Weighted Anderson clusters for the spin-(½, 5/2, ½) Heisenberg ladder with decorated rungs

Each cell n ∈ ℤ has spins aₙ, bₙ and cₙ of lengths ½, 5/2 and ½ (ħ = 1), and

H = Σₙ [−aₙ·aₙ₊₁ − cₙ·cₙ₊₁ + 0.5 (aₙ·bₙ + bₙ·cₙ)].

Bound the ground-state energy per cell, e, by sharing each coupling among its copies in a finite cluster, equally and then optimally.

Gaps and percentage ranges come from the printed, rounded bounds, and the ranges are rounded outwards (lower ends down, upper ends up).

If the translates of K add up to H, then e is at least K's lowest level. All bounds are verified and rounded outwards. On the consecutive sites a₁, b₁, c₁, a₂, b₂, c₂, a₃ (written a₁…a₃), equal shares give

K = −(1/2) (a₁·a₂ + a₂·a₃) − c₁·c₂ + (1/4) (a₁·b₁ + a₂·b₂ + b₁·c₁ + b₂·c₂).

The lowest sectors of K begin at −1.895 for total spin ½ (20 multiplets), −2.005 for 3/2 (30), −2.12601 for 5/2 (32) and −1.982 for 7/2 (31). So e ≥ −2.127.

The lowest multiplet has ⟨a₁·a₂⟩ = 0.20 and ⟨a₂·a₃⟩ = 0.25; ⟨a₁·b₁⟩ = −1.711 and ⟨a₂·b₂⟩ = −1.697; ⟨b₁·c₁⟩ = −1.670 and ⟨b₂·c₂⟩ = −1.666. To first order, moving part of a positive coupling to a copy with a higher mean, or of a negative coupling to a copy with a lower mean, raises the level. Optimizing and rounding gives

K = −a₁·a₂ − c₁·c₂ + 0.25 a₁·b₁ + 0.25 a₂·b₂ + 0.25 b₁·c₁ + 0.25 b₂·c₂.

The lowest sectors of K begin at −1.837 for total spin ½, −1.968 for 3/2, −2.108 for 5/2 and −2.108 for 7/2. So e ≥ −2.108. These shares leave a₃ out altogether.

Matrix-product states of bond dimension χ give e ≤ −2.041 (χ = 2), −2.064 (χ = 4) and −2.070 (χ = 8 to 48). For 9 of the 14 clusters tried, picked by their results, the table has the lower bound with equal shares, that level's total spin, and the bound with optimized shares. A gap is the distance to −2.070 as a fraction of |e| ≈ 2.070.

cluster | spins | states | equal shares | total spin | gap | optimized | gap | time
c₁…a₃ | 5 | 96 | −2.25 | ½ | 8.7% | −2.25 | 8.7% | 0.01 s
a₁…c₂ | 6 | 576 | −2.108 | 3 | 1.8% | −2.108 | 1.8% | 0.01 s
b₁…a₃ | 6 | 576 | −2.170 | 3 | 4.8% | −2.169 | 4.8% | 0.03 s
c₁…b₃ | 6 | 576 | −2.170 | 3 | 4.8% | −2.169 | 4.8% | 0.03 s
a₁…a₃ | 7 | 1152 | −2.127 | 5/2 | 2.8% | −2.108 | 1.8% | 0.07 s
b₁…b₃ | 7 | 3456 | −2.106 | 11/2 | 1.7% | −2.106 | 1.7% | 0.07 s
a₁…b₃ | 8 | 6912 | −2.100 | 5 | 1.4% | −2.098 | 1.4% | 0.2 s
a₁…c₃ | 9 | 13824 | −2.092 | 9/2 | 1.1% | −2.089 | 0.92% | 0.5 s
a₁…a₄ | 10 | 27648 | −2.105 | 4 | 1.7% | −2.089 | 0.92% | 1 s

So −2.089 ≤ e ≤ −2.070. The lower bound comes from the row a₁…c₃, whose shares are listed below. The cluster b₁…a₃, which cuts a₁·a₂, c₀·c₁, a₁·b₁ on the left and a₃·a₄, c₂·c₃, a₃·b₃ on the right, leaves an optimized gap of 0.099, which is 2.6 times the 0.038 of a₁…c₂, which cuts a₀·a₁, c₀·c₁ on the left and a₂·a₃, c₂·c₃ on the right. On a₁…a₃ optimizing gains 0.019. With the rest kept equal, reweighting aₙ·aₙ₊₁ alone recovers over 99.9% of the unrounded gain; aₙ·bₙ and bₙ·cₙ alone, 1% (separate gains need not add up).

On a₁…c₃, the rounded shares below, listed from left to right, prove e ≥ −2.089. At the optimum, some state of the lowest level gives all copies of a term one mean. The means are uncertified.

term | copies' means at equal shares | new shares | common mean at the optimum | trial state
aₙ·aₙ₊₁ | 0.21, 0.21 | −0.5, −0.5 | 0.210 | 0.200
cₙ·cₙ₊₁ | 0.21, 0.21 | −0.5, −0.5 | 0.210 | 0.200
aₙ·bₙ | −1.69, −1.63, −1.69 | 0.14, 0.22, 0.14 | −1.669 | −1.671
bₙ·cₙ | −1.69, −1.63, −1.69 | 0.14, 0.22, 0.14 | −1.669 | −1.671

The classical energy is −1.75, so fluctuations deepen it by 18.2 to 19.4%. Linear spin-wave theory gives −2.0382, above [−2.089, −2.070].

With coupling J on aₙ·bₙ and bₙ·cₙ, the cluster a₁…a₃ has these rounded best shares. The upper bounds use χ ≤ 16.

J | equal-share bound | shares of aₙ·aₙ₊₁ | aₙ·bₙ | bₙ·cₙ | e ≥ | e ≤
0.25 | −1.293 | −1, 0 | 0.125, 0.125 | 0.125, 0.125 | −1.285 | −1.250
0.75 | −2.976 | −1, 0 | 0.375, 0.375 | 0.375, 0.375 | −2.950 | −2.914
1 | −3.834 | −1, 0 | 0.5, 0.5 | 0.5, 0.5 | −3.802 | −3.769
1.5 | −5.562 | −1, 0 | 0.75, 0.75 | 0.75, 0.75 | −5.523 | −5.495